The order of the levels of the arctan-regularized Coulomb potential

In the continuum in three dimensions, H = −½∇² + V(r) in atomic units, with V(r) = −arctan(r)/r. A level's label starts with its number of radial nodes plus ℓ + 1. In what order do the lowest levels come, and how short a proof does each step have?

Bounds are rounded outwards (lower ones down, upper ones up), and each staircase's heights away from the curve that it bounds, sometimes with an extra margin. Gaps between levels come from the printed numbers.

At a fixed energy ε, w = √r times the radial function obeys w″ = Qw in the variable ln r, with Q = (ℓ + ½)² + 2r²(V − ε). By Sturm's theorem its zeros count the sector's levels below ε, and raising Q can only remove zeros. So a staircase above Q can prove that one level is below ε, and a staircase below Q that the next is above. The table lists consecutive levels from a validated integration, with the running number of states, not counting spin. It then gives the gap to the next level, between the middles of their intervals and relative to the lower one's binding energy, a separating ε, and the fewest steps found for the two staircases, with at most 60 each and round radii.

level | E between | states | gap | ε | steps
1s | −0.3686 and −0.3685 | 1 | 48% | −0.25 | 5 + 3
2p | −0.1924 and −0.1923 | 4 | 20% | −0.17 | 10 + 19
2s | −0.1548 and −0.1547 | 5 | 30% | −0.12 | 9 + 5
3d | −0.10883 and −0.10882 | 10 | 9.0% | −0.104 | 19 + 29
3p | −0.09901 and −0.09900 | 13 | 15% | −0.092 | 22 + 29
3s | −0.08448 and −0.08447 | 14 | 20% | −0.073 | 17 + 5
4f | −0.06755 and −0.06754 | 21 | 4.2% | −0.0667 | 51 + 43
4d | −0.06471 and −0.06470 | 26 | 7.0% | −0.063 | 55 + 42
4p | −0.06015 and −0.06014 | 29 | – | – | –

Two of these pairs of staircases are written out below. On a step of height ±k², let a be k times its length in ln r. Then y = w′/w becomes k(y + k tanh a)/(k + y tanh a) for +k², and k(y − k tan a)/(k + y tan a) for −k². A finite first step starts w at y = k, and the last step adds a zero if it's entered with y < −k. A wall is an infinitely high step, which starts w at zero or ends the count. Each row gives the radius where a step ends, its height (proved in interval arithmetic), a, the new y and the zeros so far. The proof itself uses unrounded a and y.

For 2p < −0.17, Q = 2.25 + 0.34r² − 2r arctan(r), and a staircase above Q must give at least one zero:
r | height | a | y | zeros
1.2 | 2.26 | – | 1.503 | 0
1.8 | 0.64 | 0.3244 | 1.104 | 0
2.3 | −0.47 | 0.1680 | 0.7757 | 0
2.85 | −1.29 | 0.2435 | 0.4219 | 0
3.5 | −2.01 | 0.2913 | −0.002869 | 0
5.7 | −2.63 | 0.7909 | −1.646 | 0
7.1 | −0.92 | 0.2107 | −2.923 | 0
9.2 | 4.12 | 0.5259 | −6.363 | 0
14.5 | 30.18 | 2.499 | 6.607 | 1
∞ | wall | – | – | 1

For 2s > −0.17, Q = 0.25 + 0.34r² − 2r arctan(r), and a staircase below Q must give at most one zero:
r | height | a | y | zeros
0.19 | 0.19 | – | 0.4359 | 0
0.35 | 0.05 | 0.1366 | 0.3687 | 0
0.5 | −0.13 | 0.1286 | 0.2844 | 0
0.65 | −0.36 | 0.1574 | 0.1760 | 0
0.79 | −0.6 | 0.1511 | 0.05609 | 0
0.95 | −0.89 | 0.1740 | −0.1086 | 0
1.15 | −1.27 | 0.2153 | −0.3627 | 0
1.35 | −1.66 | 0.2066 | −0.6724 | 0
1.6 | −2.12 | 0.2474 | −1.177 | 0
1.9 | −2.66 | 0.2803 | −2.079 | 0
2.35 | −3.37 | 0.3902 | −5.305 | 0
6.1 | −5.04 | 2.141 | −0.3861 | 1
6.9 | −4.29 | 0.2552 | −0.9739 | 1
7.8 | −3.26 | 0.2214 | −1.571 | 1
8.6 | −1.58 | 0.1227 | −2.041 | 1
9.7 | 0.36 | 0.07222 | −2.646 | 1
11 | 3.75 | 0.2436 | −3.242 | 1
13.5 | 8.82 | 0.6082 | −3.999 | 1
∞ | 21.79 | – | k ≈ 4.668 | 1

For 3s < −0.073, Q = 0.25 + 0.146r² − 2r arctan(r), and a staircase above Q must give at least three zeros:
r | height | a | y | zeros
0.58 | 0.3 | – | 0.5477 | 0
0.88 | −0.3 | 0.2283 | 0.3412 | 0
1.1 | −0.9 | 0.2117 | 0.1274 | 0
1.35 | −1.4 | 0.2423 | −0.1608 | 0
1.6 | −2 | 0.2403 | −0.5218 | 0
2.05 | −2.6 | 0.3996 | −1.393 | 0
4 | −3.7 | 1.286 | 5.406 | 1
5 | −8 | 0.6311 | 1.393 | 1
5.9 | −9.8 | 0.5181 | −0.3125 | 1
7.1 | −11.2 | 0.6196 | −2.892 | 1
14.5 | −12.6 | 2.535 | −0.2730 | 2
16.5 | −9.8 | 0.4045 | −1.676 | 2
18.5 | −5.9 | 0.2779 | −2.949 | 2
21 | 0.7 | 0.1060 | −4.558 | 2
24.5 | 13 | 0.5558 | −7.569 | 2
31 | 45.2 | 1.582 | 40.26 | 3
∞ | wall | – | – | 3

For 4f > −0.073, Q = 12.25 + 0.146r² − 2r arctan(r), and a staircase below Q must give no zeros:
r | height | a | y | zeros
5 | 2.16 | – | 1.470 | 0
7.1 | −0.71 | 0.2955 | 0.7925 | 0
15.5 | −2.66 | 1.273 | −1.752 | 0
20 | 0.62 | 0.2007 | −2.852 | 0
∞ | 9.81 | – | k ≈ 3.132 | 0